Relaxation rate of a birth–death process with division

A count n = 0, 1, 2, … rises by one at rate b(n) = 2 + 4n (inflow + division) and falls by one at rate d(n) = 0.1n(n − 1)(n − 2) + 6n/(n + 4) (three-body loss + Michaelis–Menten removal). Bound the generator's gap Δ, with no cut-off on n.

Bounds are rounded outwards (lower ones down, upper ones up), and the constant B in Hardy's inequality is rounded up. Percentages come from the printed bounds.

For any observable f, the differences f(n+1) − f(n) decay under a tridiagonal matrix whose row n is −d(n), a(n) = b(n) + d(n+1), −b(n+1). Constants drop out, so its lowest level is Δ. A positive trial vector with successive ratios v(n) gives Chen's Barta-type bound Δ ≥ inf κ(n), κ = a(n) − d(n)/v(n−1) − b(n+1)v(n).
With v = 1, κ = (3n⁴ + 24n³ − 7n² − 420n − 560)/[10(n + 4)(n + 5)], and runs −2.8, −3.2, −99/35, −62/35, −1/15, 34/15, …. Its least value is at n = 1, and gives no bound.

From π(n+1)/π(n) = b(n)/d(n+1), the equilibrium π runs 0.0018, 0.0029, 0.0088, 0.0278, 0.0720, 0.1389, 0.1959, 0.2052, 0.1637, 0.1020, 0.0508, 0.0206, 0.0070, …, with median 7. Hardy's inequality gives Δ ≥ 1/(4B), where B is the largest product of a tail's probability and the resistance Σ1/(πb) between it and the median. From the unrounded π, the largest on each side are 0.00176 × 356 for n ≤ 0 and 0.183 × 0.342 for n ≥ 9. So Δ ≥ 1/(4 × 0.627) ≥ 0.398.

To force κ ≥ x, take p(n) = b(n+1)v(n) from the pivots p(n) = a(n) − x − b(n)d(n)/p(n−1):
n | b | d | a | p at x = 1.44, rounded down | at 1.45, up
0 | 2 | 0 | 3.2 | 1.76 | 1.75
1 | 6 | 1.2 | 8 | 2.469 | 2.436
2 | 10 | 2 | 461/35 | 3.63 | 3.512
3 | 14 | 111/35 | 19.4 | 5.728 | 5.308
4 | 18 | 5.4 | 82/3 | 8.924 | 7.572
5 | 22 | 28/3 | 37.6 | 13.15 | 9.033
6 | 26 | 15.6 | 559/11 | 18.53 | 4.467
7 | 30 | 273/11 | 67.6 | 25.97 | −100.5
8 | 34 | 37.6 | 5756/65 | 37.88 | –
9 | 38 | 3546/65 | 800/7 | 58.11 | –
10 | 42 | 534/7 | 145.4 | – | –
As p(9) ≥ b(10), continue with v = 1. Then κ(10 + j) − 1.44 ≥ (15j⁴ + 720j³ + 12493j² + 91112j + 227580)/[50(j + 14)(j + 15)] ≥ 0, so Δ ≥ 1.44. The pivot −100.5 shows that a finite block has a level at or below 1.45, so Δ ≤ 1.45.

The same two tests, with x optimized:
pivots kept | tail v | Δ ≥ | Δ ≤ | width over the best upper bound | seconds
2 | 1 | none | 2.01 | – | 0.1
4 | 1 | none | 1.524 | – | 0.1
6 | 1 | 0.781 | 1.461 | 47% | 0.1
7 | 1 | 1.377 | 1.4513 | 5.1% | 0.1
9 | 1 | 1.4400 | 1.4445 | 0.31% | 0.2
11 | 1 | 1.44258 | 1.44294 | 0.025% | 0.1
13 | 1 | 1.44272 | 1.44274 | 0.0014% | 0.1

So 1.44272 ≤ Δ ≤ 1.44274, a width of 0.0014% of the upper bound. Hardy reaches 28% of that bound. The test function n has ⟨b⟩/Var n ≈ 29.1/3.84, about 5.25 times that bound (uncertified).